Consistent marginals for a spin-(½, 5/2, ½) Heisenberg strip with three sites, one square and four hexagons per cell

Each cell n ∈ ℤ has spins aₙ, bₙ and cₙ of lengths ½, 5/2 and ½ (ħ = 1), and

H = Σₙ [aₙ·bₙ + bₙ·cₙ₊₁ + aₙ·cₙ + bₙ·bₙ₊₁ + cₙ·aₙ₊₂].

Bound the ground-state energy per cell, e, by requiring a cluster's density matrix to look translation invariant.

Gaps and percentages come from the printed, rounded numbers.

On the consecutive sites b₁, c₁, a₂, b₂, c₂, a₃ (written b₁…a₃), sharing each term equally among its copies gives

K = a₂·b₂ + b₁·c₂ + a₂·c₂ + b₁·b₂ + c₁·a₃,

whose translates add up to H. The lowest sectors of K begin at −12.750 for total spin 0 (6 multiplets), −11.750 for 1 (14) and −10.75 for 2 (16). So e ≥ −12.75 (bounds are verified and rounded outwards). Averaged over translations, the true state has the same reduced density matrix (marginal) on b₁c₁a₂ and b₂c₂a₃, and minimizing ⟨K⟩ under that condition raises the bound to −12.057. To see what matters, each row below requires one more operator to have the same mean on all its copies in the cluster. Each was picked for its gain and simplicity, from up to 13 tried at that step.

operator | copies' means in the previous optimal density matrix | e ≥ | part of the full gain so far
bₙ·cₙ | 0.00, 1.25 | −12.126 | 90%
bₙ·aₙ₊₁ | 1.25, 1.09 | −12.057 | 100%

The multipliers of these conditions add terms that cancel between translates. Rounded, they give the certificate

K′ = a₂·b₂ + b₁·c₂ + a₂·c₂ + b₁·b₂ + c₁·a₃ − b₁·c₁ + b₂·c₂ + b₁·a₂ − b₂·a₃.

The lowest sectors of K′ begin at −12.067 for total spin 0, −11.405 for 1 and −10.169 for 2. So e ≥ −12.067. The last row's −12.057 uses the multipliers before rounding, in a separate certificate.

Matrix-product states of bond dimension χ give e ≤ −9.975 (χ = 2), −10.288 (χ = 4), −10.408 (χ = 8), −10.456 (χ = 16) and −10.469 (χ = 32). The best product state found has −9.250, so the correlation energy is about 1.219. The table's three lower bounds impose no condition, equal means for the terms of H, and equal marginals. The gap from the third to −10.469 is given relative to the correlation energy.

best cluster tried of each length | states | no condition | terms of H | marginals | gap | time
b₁…a₃ | 576 | −12.75 | −12.75 | −12.057 | 130% | 0.4 s
b₁…b₃ | 3456 | −11.220 | −11.216 | −11.064 | 49% | 0.6 s
b₁…c₃ | 6912 | −10.972 | −10.925 | −10.835 | 30% | 2 s
b₁…a₄ | 13824 | −10.898 | −10.883 | −10.790 | 26% | 12 s

Hence −10.790 ≤ e ≤ −10.469. The lower bound comes from the marginals on b₁…a₄, by a separate certificate that is not printed. On b₁…a₄, operators outside H close 22% of the gap left at −10.883.

uncertified mean | optimum on 6 spins | on 9 | trial state
aₙ·bₙ | −1.431 | −1.508 | −1.476
bₙ·cₙ₊₁ | −1.431 | −1.508 | −1.474
aₙ·cₙ | −0.476 | −0.335 | −0.320
bₙ·bₙ₊₁ | −8.244 | −7.121 | −6.911
cₙ·aₙ₊₂ | −0.476 | −0.318 | −0.288
bₙ·cₙ | 1.178 | 1.202 | 1.198
bₙ·aₙ₊₁ | 1.178 | 1.202 | 1.198

The optimum has entropy under 0.01 bits on b₁…a₃ but 3.32 on b₁c₁a₂, a drop that no translation-invariant state can have. On b₁…a₄ the drop is 0.45 bits.